Heisenberg network of six spins with a uniform cavity mode

With Pauli matrices X, Y, Z, and no cut-off on the quanta, whose energy is the unit,
H = h + a†a + gV(a + a†), g = 0.3,
h = 0.5(X₁ + X₂ + X₃ + X₄ + X₅ + X₆) + X₁X₂ + Y₁Y₂ + Z₁Z₂ + X₁X₄ + Y₁Y₄ + Z₁Z₄ + X₂X₃ + Y₂Y₃ + Z₂Z₃ + X₂X₅ + Y₂Y₅ + Z₂Z₅ + X₂X₆ + Y₂Y₆ + Z₂Z₆ + X₃X₄ + Y₃Y₄ + Z₃Z₄ + X₄X₅ + Y₄Y₅ + Z₄Z₅ + X₄X₆ + Y₄Y₆ + Z₄Z₆,
V = Z₁ + Z₂ + Z₃ + Z₄ + Z₅ + Z₆.
Enclose the lowest energy E.

Bounds, which may include a small safety margin, are rounded outwards (lower ones down, upper ones up). Gaps come from the printed numbers.

h has the lowest level −13.000. With |A|² = A†A, dropping |a + gV|² leaves h − 0.09V² ≥ −13.197, where
V² = 6 + 2(Z₁Z₂ + Z₁Z₃ + Z₁Z₄ + Z₁Z₅ + Z₁Z₆ + Z₂Z₃ + Z₂Z₄ + Z₂Z₅ + Z₂Z₆ + Z₃Z₄ + Z₃Z₅ + Z₃Z₆ + Z₄Z₅ + Z₄Z₆ + Z₅Z₆).
The bound ignores the commutators
C = [h, V] = −i(Y₁ + Y₂ + Y₃ + Y₄ + Y₅ + Y₆),
D = [V, C] = −2(X₁ + X₂ + X₃ + X₄ + X₅ + X₆),
C†C = 6 + 2(Y₁Y₂ + Y₁Y₃ + Y₁Y₄ + Y₁Y₅ + Y₁Y₆ + Y₂Y₃ + Y₂Y₄ + Y₂Y₅ + Y₂Y₆ + Y₃Y₄ + Y₃Y₅ + Y₃Y₆ + Y₄Y₅ + Y₄Y₆ + Y₅Y₆).

Eigenstates have ⟨[H, Va]⟩ = ⟨(C − V)a − gV²⟩ = 0. Adding cg times this and its adjoint turns the square into |a + g(1 − c)V − gcC|², and leaves h − g²[(1 + c²)V² − c(1 − c)D + c²C†C]. Its lowest level, a lower bound on E for any c, is at least −13.160 at c = 0.15, −13.154 at 0.2, −13.153 at 0.25, −13.155 at 0.3 and −13.169 at 0.4 (near the best of eleven values tried, 30 ms in all). For c = 0.25 the operator is
h − 0.095625V² + 0.016875D − 0.005625C†C = −0.6075 + 0.46625(X₁ + X₂ + X₃ + X₄ + X₅ + X₆) + X₁X₂ + X₁X₄ + X₂X₃ + X₂X₅ + X₂X₆ + X₃X₄ + X₄X₅ + X₄X₆ + 0.98875(Y₁Y₂ + Y₁Y₄ + Y₂Y₃ + Y₂Y₅ + Y₂Y₆ + Y₃Y₄ + Y₄Y₅ + Y₄Y₆) + 0.80875(Z₁Z₂ + Z₁Z₄ + Z₂Z₃ + Z₂Z₅ + Z₂Z₆ + Z₃Z₄ + Z₄Z₅ + Z₄Z₆) − 0.01125(Y₁Y₃ + Y₁Y₅ + Y₁Y₆ + Y₂Y₄ + Y₃Y₅ + Y₃Y₆ + Y₅Y₆) − 0.19125(Z₁Z₃ + Z₁Z₅ + Z₁Z₆ + Z₂Z₄ + Z₃Z₅ + Z₃Z₆ + Z₅Z₆).

The adiabatic bound works with the coordinate q = (a + a†)/2 instead. The zero-point energy of an oscillator of frequency κ gives a†a ≥ (1 − κ²)q² − (1 − κ)/2, and what is left can be minimized at each q. The lowest level of h + 0.6qV is concave in q, so it lies above its chords, and its slope is at most 3.6 in size. At q = 0, ±0.4, …, ±2.4 it is at least −13.001, −13.11, −13.387, −13.754, −14.165, −14.601, −15.049. With κ = 0.65 the worst piece is −12.833 − 0.6925q + 0.5775q² − 0.175, at q ≈ 0.600, so E ≥ −13.216. A finer and wider grid gives −13.200 at κ = 0.65, and a coherent state at q = 0 gives E ≤ −12.999.

Ritz gives −13.089 with 1 quantum, −13.1024 with 2 and −13.1040282 with 4. From below, E ≥ x if every 64×64 pivot Fₙ = h + n − x − (n + 1)g²VFₙ₊₁⁻¹V is positive, where a completed square shows Fₙ ≥ n/2 for large n. With that and Ritz at 23 quanta, E is in [−13.1040379, −13.1040378] (0.2 s). Relative to the shift from h's level (≈ 0.104) the gaps are 89% (square), 47% (commutator) and 92% (adiabatic).

uncertified means | h | V² | D | C†C
lowest level at c = 0 | −12.98 | 2.35 | 3.94 | 1.65
at c = 0.25 | −12.98 | 2.38 | 3.93 | 1.62
Ritz state, with ⟨a†a⟩ ≈ 0.072 | −12.94 | 2.31 | 3.74 | 1.92

As g varies, with the lower bounds on the left:
g | square | commutator (c) | adiabatic (κ) | E | coherent state
0.075 | −13.012 | −13.009 (0.25) | −13.016 (0.97) | [−13.006, −13.005] | −12.999
0.15 | −13.047 | −13.035 (0.25) | −13.051 (0.9) | [−13.024, −13.023] | −12.999
0.225 | −13.107 | −13.082 (0.25) | −13.108 (0.8) | [−13.055, −13.054] | −12.999
0.3 | −13.197 | −13.153 (0.25) | −13.200 (0.65) | [−13.105, −13.104] | −12.999
0.45 | −13.484 | −13.396 (0.25) | −13.520 (0.35) | [−13.289, −13.288] | −13.118
0.6 | −13.953 | −13.832 (0.2) | −14.067 (0.2) | [−13.687, −13.686] | −13.599